Grand potential of free fermions on the fluorite net at T = 1/2

The infinite fluorite net has sites A, B and C in each cell (r₁,r₂,r₃). The bonds are A–B, A–B(−1,0,0), A–B(0,−1,0), A–B(0,0,−1), B–C, B–C(−1,0,0), B–C(0,−1,0), B–C(0,0,−1) and their translates, where a bare letter means cell 0. Spinless fermions hop with the one-particle matrix h, whose elements are −1 on every bond, with site energies −1 measured from the chemical potential. With Boltzmann's constant 1, bound W = −1/2 − T ln 2 − Ω, where Ω is the grand potential per site.

Bounds are rounded outwards (lower ones down, upper ones up), and the gaps between them come from the printed numbers.

Over h's eigenvalues ε, Ω = ⟨ε⟩/2 − T⟨ln 2cosh(ε/2T)⟩. So W is the mean of g(x) = (1/2) ln cosh(√x) over the spectrum of x = h². As a sum of T ln(1 + x/ν²) over Matsubara frequencies ν, g has derivatives of alternating sign. The absolute entries of h map the site weights (2, 3, 2) to (14, 19, 14), at most 7 times as much, so x ≤ 49.

Summing the squares in a row of hᵏ gives the diagonal of h²ᵏ.
At A and C, h²: 5×1² = 5; h⁴: 5² + 10×2² + 16×1² = 81; h⁶: 4×17² + 13² + 6×6² + 12×4² + 16×3² + 12×2² = 1925; h⁸: 81² + 4×60² + 6×48² + 12×30² + 4×26² + 12×16² + 4×12² + 18×8² + 24×6² + 24×4² + 24×2² = 54433.
At B, h²: 9×1² = 9; h⁴: 9² + 20×2² = 161; h⁶: 25² + 8×17² + 12×6² + 24×4² + 24×2² = 3849; h⁸: 161² + 20×60² + 30×16² + 48×8² + 12×4² = 108865.

For k = 0, 1, …, the moments mₖ = ⟨xᵏ⟩ begin 1, 19/3, 323/3, 7699/3, 72577, 6835219/3, 229544387/3, 8068752403/3. The means of (49 − x)xᵏ begin 128/3, 608/3, 8128/3, 159520/3, 3833600/3, 105381344/3.

A Gauss, Radau or Lobatto rule replaces the spectrum by a few weighted nodes with the same moments up to order K, fixing none, one or both ends of x's range as nodes. The others are the roots of a polynomial that is orthogonal under the weight which vanishes at those ends. The rule integrates a Hermite interpolant of g, whose remainder has one sign, so rules with a node at 0 give lower bounds and the others upper bounds.
K = 1: Lobatto gives (128/147) g(0) + (19/147) g(49), so W ≥ 0.407.
   Gauss gives g(19/3), so W ≤ 0.915.
K = 2: Radau gives (32/51) g(0) + (19/51) g(17), so W ≥ 0.638.
   Radau gives (512/531) g(19/4) + (19/531) g(49) ≈ 0.723 + 0.113, so W ≤ 0.836.
K = 3: Lobatto gives 0.56136 g(0) + 0.42547 g(254/19) + 0.013173 g(49) ≈ 0 + 0.6305 + 0.0415, so W ≥ 0.672.
   Gauss, from the roots of 19x² − 530x + 1311, gives 0.83979 g(2.7434) + 0.1602 g(25.15) ≈ 0.4195 + 0.3462, so W ≤ 0.766.
K = 4: Radau, from the roots of 57x² − 2242x + 15017, gives 0.4631 g(0) + 0.4587 g(8.562) + 0.07820 g(30.77) ≈ 0 + 0.5128 + 0.1898, so W ≥ 0.702.
   Radau, from the roots of 655x² − 15114x + 30199, gives 0.7877 g(2.210) + 0.2065 g(20.87) + 0.005797 g(49) ≈ 0.3321 + 0.4001 + 0.0183, so W ≤ 0.751.
K = 5: Lobatto, from the roots of 30199x² − 1010010x + 5578975, gives 0.4213 g(0) + 0.4644 g(6.981) + 0.11141 g(26.464) + 0.002919 g(49) ≈ 0 + 0.4537 + 0.2480 + 0.0092, so W ≥ 0.710.
   Gauss, from the roots of 3749x³ − 191915x² + 2227739x − 3067349, gives 0.7034 g(1.587) + 0.2554 g(14.82) + 0.04116 g(34.78) ≈ 0.227 + 0.403 + 0.107, so W ≤ 0.737.
K = 6: Radau, from the roots of 3067349x³ − 184922783x² + 2920172147x − 9860634857, gives 0.34525 g(0) + 0.45796 g(4.630) + 0.16897 g(18.878) + 0.027820 g(36.78) ≈ 0 + 0.3371 + 0.3085 + 0.0747, so W ≥ 0.720.
   Radau, from the roots of 224922x³ − 10352275x² + 106847556x − 130465471, gives 0.6729 g(1.407) + 0.2681 g(13.07) + 0.05765 g(31.55) + 0.001321 g(49) ≈ 0.196 + 0.392 + 0.142 + 0.004, so W ≤ 0.734.

Gaps are relative to the last row's midpoint, W ≈ 0.728, and some odd K are skipped.
K | W ≥ | W ≤ | gap/W
6 | 0.720 | 0.734 | 1.9%
7 | 0.7231 | 0.7308 | 1.1%
8 | 0.7260 | 0.7300 | 0.55%
10 | 0.7277 | 0.7290 | 0.18%
12 | 0.72822 | 0.72862 | 0.055%
14 | 0.72837 | 0.72851 | 0.019%
These rules and 14 exact moments took 0.3 s. The high-temperature series begins 19/12 − 323/72 + 7699/270 − 1233809/5040 ≈ −219.2, with growing terms. At K = 8, knowing only x ≤ 98 gives W ≤ 0.7305, and having no ceiling W ≤ 0.7308, which multiply the gap by 1.1 and 1.2.

The derivatives of ½√x tanh(√x/2T) and of √x alternate too. At K = 14, the first gives the energy −1.46352 ≤ ⟨H − μN⟩ ≤ −1.46255 per site, hence for the entropy s = (⟨H − μN⟩ − Ω)/T, 0.2228 ≤ s ≤ 0.2251. The second gives −1.535 ≤ Ω ≤ −1.517 at T = 0.